Stretching zero-point energy of 1-fluoropropyne

Consider the 6 bonds of 1-fluoropropyne (SMILES CC#CF), leaving out all other motion: 1 is C–F (1.285 Å, a = 2.12 Å⁻¹); 2 is C–C (1.206 Å, a = 1.88 Å⁻¹); 3 is C–C (1.461 Å, a = 1.77 Å⁻¹); 4, 5 and 6 are C–H (1.102 Å, a = 1.95 Å⁻¹). With Δrᵢ a bond's extension and aᵢ its Morse parameter, let xᵢ = aᵢΔrᵢ ∈ ℝ, pᵢ = −i∂/∂xᵢ and yᵢ = 1 − exp(−xᵢ). Wilson's kinetic matrix and B3LYP/def2-SVP force constants, rounded and without couplings under 0.4%, give symmetric matrices g and f. In cm⁻¹, H = p·gp + y·fy, with

p·gp = 10.3p₁² + 9.93p₂² + 8.802p₃² + 68.95(p₄² + p₅² + p₆²) − 11.2p₁p₂ − 9.349p₂p₃ − 3.511(p₃p₄ + p₃p₅ + p₃p₆) − 3.241(p₄p₅ + p₄p₆ + p₅p₆),
y·fy = 49130y₁² + 125100y₂² + 44950y₃² + 34720(y₄² + y₅² + y₆²) + 2526y₁y₂ + 1170y₁y₃ + 1570y₂y₃ + 1907(y₃y₄ + y₃y₅ + y₃y₆) + 421.5(y₄y₅ + y₄y₆ + y₅y₆).

Bound its lowest eigenvalue E. All claims are about this model, not about experiment.

Bounds, including any figure marked "at least", are rounded outwards (lower ones down, upper ones up); within lower bounds, ε and d·η/2 are rounded up. The percentages below come from the printed numbers.

Uncoupled, each bond would be a Morse oscillator with energy √(gᵢᵢfᵢᵢ) − gᵢᵢ/4, in all 708.789 + 1112.077 + 626.807 + 3·1530.000 = 7037.673. Since |2gᵢⱼpᵢpⱼ| ≤ ε(gᵢᵢpᵢ² + gⱼⱼpⱼ²) for ε = |gᵢⱼ|/√(gᵢᵢgⱼⱼ), and likewise for f, paying for the cross terms leaves the shares (0.446, −0.054, 0.284, 0.88, 0.88, 0.88) of the gᵢᵢ and (0.97, 0.972, 0.901, 0.961, 0.961, 0.961) of the fᵢᵢ. With a share that is negative, this way of separating the bonds gives no useful bound.

Completing a square with any vector field F(x) gives p·gp ≥ div F − F·g⁻¹F. Take F = N(y − η) for a matrix N with diagonal d, so that div F = Σdᵢ(1 − yᵢ), and put η = f⁻¹d/2. What remains is a quadratic form, and

E ≥ tr N − d·η/2 whenever f − Nᵀg⁻¹N ⪰ 0.

For N = diag(363.1, 486.5, 282.9, 1468.2, 1468.2, 1468.2) that matrix has the pivots 27400, 55100, 20900, 2640, 1980, 4.59, and E ≥ 5537.1 − 47.27. The choice N = √(gf) makes the matrix vanish. Its trace is half the sum of the harmonic frequencies 804.2, 1324.1, 2462.6, 3036.7, 3121.1, 3121.1, which before their rounding is at least 6934.93. It has d = (657.40, 1058.04, 580.66, 1546.28, 1546.28, 1546.28) and η = (0.00653, 0.00413, 0.00491, 0.0219, 0.0219, 0.0219), whose unrounded values give d·η/2 ≤ 56.48.

From above, take the product of exp(−bᵢ(1 − mᵢ)xᵢ + bᵢyᵢ), with b = (69.06, 112.2, 71.46, 22.44, 22.44, 22.44) and means ⟨y⟩ = m = (0.00706, 0.00435, 0.00544, 0.0219, 0.0219, 0.0219). Its energy is 3490.61 (kinetic) + 3491.09 (variances) + 57.55 (m·fm). Ritz's method multiplies it by polynomials in y. Each distance below is to the best opposite bound, 6878.45 or 6878.91, relative to the anharmonic correction 56.48.

method | bound | distance | time
N diagonal | ≥ 5489.83 | 2460% | 20 ms
N on bonds that meet (22 entries) | ≥ 6814.5 | 114% | 40 ms
N full (36 entries) | ≥ 6878.45 | 0.81% | 10 ms
degree 0 (1 function) | ≤ 7039.3 | 285% | 40 ms
degree 2 (28 functions) | ≤ 6898.8 | 36% | 40 ms
degree 4 (210 functions) | ≤ 6881.8 | 5.9% | 70 ms
degree 6 (924 functions) | ≤ 6879.31 | 1.5% | 90 ms
degree 8 (3003 functions) | ≤ 6878.91 | 0.81% | 100 ms

So 6878.45 ≤ E ≤ 6878.91 for 1-fluoropropyne, and the uncoupled value is too high by at least 150.

Forcing some entries of N to zero, and maximizing its trace again, shows what the 5 kinds of pair with the largest |NᵢⱼNⱼᵢ| are worth; the loss is the fall in the lower bound. Couplings are relative to the geometric mean of the diagonal, and the correlation of the y's is the Ritz state's.

pairs | bonds | in g | in f | correlation | loss
(1,2) | C–F, C–C | −0.554 | 0.016 | −0.316 | 510
(2,3) | C–C, C–C | −0.500 | 0.010 | −0.282 | 430
(1,3) | C–F, C–C | 0 | 0.012 | −0.078 | 60
(3,4) (3,5) (3,6) | C–C, C–H | −0.071 | 0.024 | −0.045 | 50
(4,5) (4,6) (5,6) | C–H, C–H | −0.024 | 0.006 | −0.014 | 82

For other masses, recalculate the full N, and the Ritz value at degree 8 with b and m adapted to the new g. A deuteron on bond 4 makes g₄₄ = 37.17 and 6473.41 ≤ E ≤ 6473.88.

Gaps and ratios use the printed bounds unless stated. Intermediate decimals and uncertified values are each rounded from full precision. The final lower bound is that of the full N, kept to eight decimals.